Proving the ground-state spin of a six-site cluster with 10 bonds as a hopping varies

The six sites have one orbital each, and the 10 bonds are 1–2–3–4–5–6, 1–4, 1–6, 2–4, 2–5 and 3–6. The Hamiltonian is H = −t Σ hᵢⱼ + U Σ nᵢ↑nᵢ↓, where hᵢⱼ = Σσ (c†ᵢσ cⱼσ + h.c.) hops along a bond. Here t = −1 and U = 8, so energies are in units of |t|.

Let H(λ) be this Hamiltonian with the hopping on 1–2, 1–4, 2–3, 2–5 and 3–4 multiplied by λ. E(S) is the finite model's lowest energy with seven electrons and total spin S. Which spin is lowest at each point of 0.2 ≤ λ ≤ 1.6?

Lower bounds are rounded down, intervals where the spin is proved are rounded inwards, and those that contain a crossing outwards. Percentages come from the printed intervals.

Values on a grid prove nothing in between, but each E is a minimum of functions linear in λ, and so is concave. It therefore lies above the chord through any two lower bounds, between their points, and below the straight line ⟨H(λ)⟩ of any one trial state, whose slope is that state's hopping energy on the scaled bonds per unit λ. The lower bounds below come from verified Cholesky factorizations (the numbers of multiplets are 210 for S = 1/2 and 84 for S = 3/2; 0.4 s in all), and the lines from the lowest state at each point, rounded upwards.

λ | E(1/2) ≥ | line above E(1/2) | E(3/2) ≥ | line above E(3/2) | other spins ≥
0.2 | 4.9668 | 5.0409 − 0.3699λ | 5.1836 | 5.3574 − 0.8687λ | 6.0612
0.5 | 4.7171 | 5.4073 − 1.38λ | 4.7588 | 5.6921 − 1.8665λ | 5.8781
0.6 | 4.5568 | 5.6537 − 1.8281λ | 4.5604 | 5.8184 − 2.0965λ | 5.7844
0.7 | 4.3531 | 5.9132 − 2.2285λ | 4.3404 | 5.9503 − 2.2997λ | 5.6765
0.8 | 4.1146 | 6.1357 − 2.5262λ | 4.1010 | 6.0881 − 2.4836λ | 5.5558
0.9 | 3.8506 | 6.3201 − 2.7437λ | 3.8441 | 6.2316 − 2.6526λ | 5.4239
1 | 3.5674 | 6.4818 − 2.9143λ | 3.5709 | 6.3803 − 2.8093λ | 5.2822
1.2 | 2.9564 | 6.7779 − 3.1845λ | 2.9802 | 6.6903 − 3.0916λ | 4.9744
1.38 | 2.3647 | 7.0356 − 3.3846λ | 2.4032 | 6.978 − 3.3149λ | 4.6753
1.6 | 1.5963 | 7.3483 − 3.5949λ | 1.6471 | 7.3305 − 3.552λ | 4.2885

The lines above E(1/2) from λ = 0.2 and 0.5 meet at λ ≈ 0.36274, at a height of 4.9067. The nearest rival chord, under E(3/2), is at 4.9532 there and clears both ends too, so S = 1/2 on that whole interval. Between λ = 1.2 and 1, the chord under E(3/2) minus the line 6.7779 − 3.1845λ above E(1/2) goes from 0.0237 to −0.0225, which gives S = 1/2 from 1.2 down to 1.098. Between λ = 0.7 and 0.6, the chord under E(1/2) minus the line 5.9503 − 2.2997λ above E(3/2) goes from 0.01259 to −0.01368, which gives S = 3/2 from 0.7 down to 0.653. The points were chosen one at a time, each near the middle of a long stretch that was still open. Using every interval's chords and the lines from its two ends, they decide this much:

point added | proved | share of the range left open
0.2 and 1.6 | S = 1/2 on (0.2, 0.3) and (1.56, 1.6) | 90%
1 | S = 1/2 on (0.2, 0.33), (1, 1.01) and (1.47, 1.6) | 81%
0.5 | S = 1/2 on (0.2, 0.54), (1, 1.01) and (1.47, 1.6) | 66%
1.2 | S = 1/2 on (0.2, 0.54), (1, 1.08), (1.1, 1.35) and (1.41, 1.6) | 39%
0.8 | S = 1/2 on (0.2, 0.55), (0.99, 1.08), (1.1, 1.35) and (1.41, 1.6); S = 3/2 on (0.78, 0.85) | 32%
0.7 | S = 1/2 on (0.2, 0.55), (0.99, 1.08), (1.1, 1.35) and (1.41, 1.6); S = 3/2 on (0.68, 0.85) | 25%
0.9 | S = 1/2 on (0.2, 0.558), (0.982, 1.086), (1.098, 1.359) and (1.407, 1.6); S = 3/2 on (0.674, 0.935) | 16%
0.6 | S = 1/2 on (0.2, 0.609), (0.982, 1.086), (1.098, 1.359) and (1.407, 1.6); S = 3/2 on (0.653, 0.935) | 11%
1.38 | S = 1/2 on (0.2, 0.609), (0.982, 1.086) and (1.098, 1.6); S = 3/2 on (0.653, 0.935) | 7.4%

The doublet and the quartet cross somewhere in 0.609 ≤ λ ≤ 0.653. At λ = 0.6 their lines' slopes are −1.8281 and −2.0965, so raising λ favours the quartet. The quartet and the doublet cross somewhere in 0.935 ≤ λ ≤ 0.982. At λ = 1 their lines' slopes are −2.8093 and −2.9143, so raising λ favours the doublet.